A particle in a floor plan of seven rectangles

· A · ·
· B C D
E F · ·
G · · ·

The columns are 4, 2, 2 and 1 wide, and the rows, from the top, 1, 3, 3 and 2 high. Bound the lowest eigenvalue λ of the continuum −∇² in the lettered region, with ψ = 0 on its walls. Which shared edges matter most to the lower bound?

Bounds are rounded outwards (lower ones down, upper ones up). Gaps and losses come from the printed bounds.

Enlarging the region lowers λ, so the enclosing 9×9 box gives λ ≥ π²(1/81 + 1/81) ≥ 0.2436. Rounding it into a disc of the same area 43 also lowers it (Faber–Krahn), so λ ≥ 2.4048²π/43 ≥ 0.4225. Along a wall-to-wall chord of length ℓ, the kinetic energy is at least π²/ℓ² per unit probability. Summed over the axis-parallel chords through a point, 1/ℓ² is 1/49 + 1/36 = 85/1764 in F; 1/49 + 1/25 = 74/1225 in B; 1/36 + 1/25 = 61/900 in E; 1/25 + 1/16 = 41/400 in G; 1/25 + 1/9 = 34/225 in C and D; 1/49 + 1/4 = 53/196 in A. So λ ≥ 85π²/1764 ≥ 0.4755.

The inscribed 4×5 rectangle EG gives λ ≤ 41π²/400 ≤ 1.012. A better trial state mixes the normalized ground states of two rectangles, each extended by zero: u₁ on EG (4×5, level 1.012) and u₂ on EF (6×3, level 1.371). Where they overlap, (∫uᵢuⱼ, ∫∇uᵢ·∇uⱼ) is (0.593, 0.398) for u₁u₂. These are rounded to the safe side, and ψ = 5u₁ + 2u₂ has ∫ψ² ≥ 40.86 and ∫|∇ψ|² ≤ 38.744, so λ ≤ 0.9483.

Hersch's method gives each shared edge its own number p, and adds p∫ψ² over that edge to the energy on one side and −p∫ψ² on the other, which changes nothing in total. Each rectangle then separates into intervals with these Robin coefficients at their ends (∞ at walls), and λ is at least the lowest rectangle's level. The table gives each interval's two coefficients and its ground state, with rounded constants and coordinates measured within the rectangle, and adds up the exact levels, each rounded down.

rectangle | x ends: ground state | y ends: ground state | level ≥
A | (∞, ∞): sin(πx/2) | (−1.5, ∞): sinh(1.29(1−y)) | 2.467 − 1.659 = 0.808
B | (∞, 0.6): sin(1.05x) | (−0.5, 1.5): sinh(0.470(3−y) + 0.32) | 1.093 − 0.221 = 0.872
C | (−0.6, 1.1): sinh(0.560(2−x) + 0.56) | (∞, ∞): sin(πy/3) | −0.314 + 1.096 = 0.782
D | (−1.1, ∞): sinh(0.553(1−x)) | (∞, ∞): sin(πy/3) | −0.307 + 1.096 = 0.789
E | (∞, 0.3): sin(0.523x) | (0.4, ∞): sin(0.697(3−y)) | 0.273 + 0.486 = 0.759
F | (−0.3, ∞): sin(0.526(2−x)) | (∞, 0.5): sin(0.725y) | 0.277 + 0.525 = 0.802
G | (∞, ∞): sin(πx/4) | (∞, −0.4): sin(0.380y) | 0.616 + 0.144 = 0.760

Hence λ ≥ 0.759, set by E. Subdividing tightens this. Each row below uses the optimal p on its grid for the lower bound, and Rayleigh–Ritz with piecewise biquadratic functions for the upper one. Graded parts grow as 1:3:5:… from both ends.

parts per side | numbers p | functions | lower | upper | gap/upper | time
1 | 6 | 13 | 0.771 | 0.886 | 13% | 8 ms
2 equal | 40 | 81 | 0.816 | 0.872 | 6.4% | 20 ms
4 equal | 192 | 385 | 0.841 | 0.866 | 2.9% | 30 ms
8 equal | 832 | 1665 | 0.853 | 0.865 | 1.4% | 90 ms
8 graded | 832 | 1665 | 0.8578 | 0.8632 | 0.63% | 0.1 s
16 graded | 3456 | 6913 | 0.8614 | 0.8630 | 0.19% | 0.4 s

The certificate's 0.759 closes 73% of the gap between the chords' 0.4755 and the upper bound 0.8630.

The undivided rectangles give 0.7711 with optimal p. Here one edge at a time is held at p = 0, a plain Neumann cut, and the others are re-optimized.

edge | size of its best p | λ ≥ | loss
E–G | 0.39 | 0.6026 | 0.1685
E–F | 0.35 | 0.6668 | 0.1043
B–F | 0.59 | 0.7217 | 0.0494
B–C | 0.61 | 0.7357 | 0.0354
C–D | 1.11 | 0.7673 | 0.0038
A–B | 1.51 | 0.7686 | 0.0025

The largest p, 1.51 at A–B, isn't the most needed: its two rectangles hold 0.4% of the best trial state, and those of E–G hold 93%.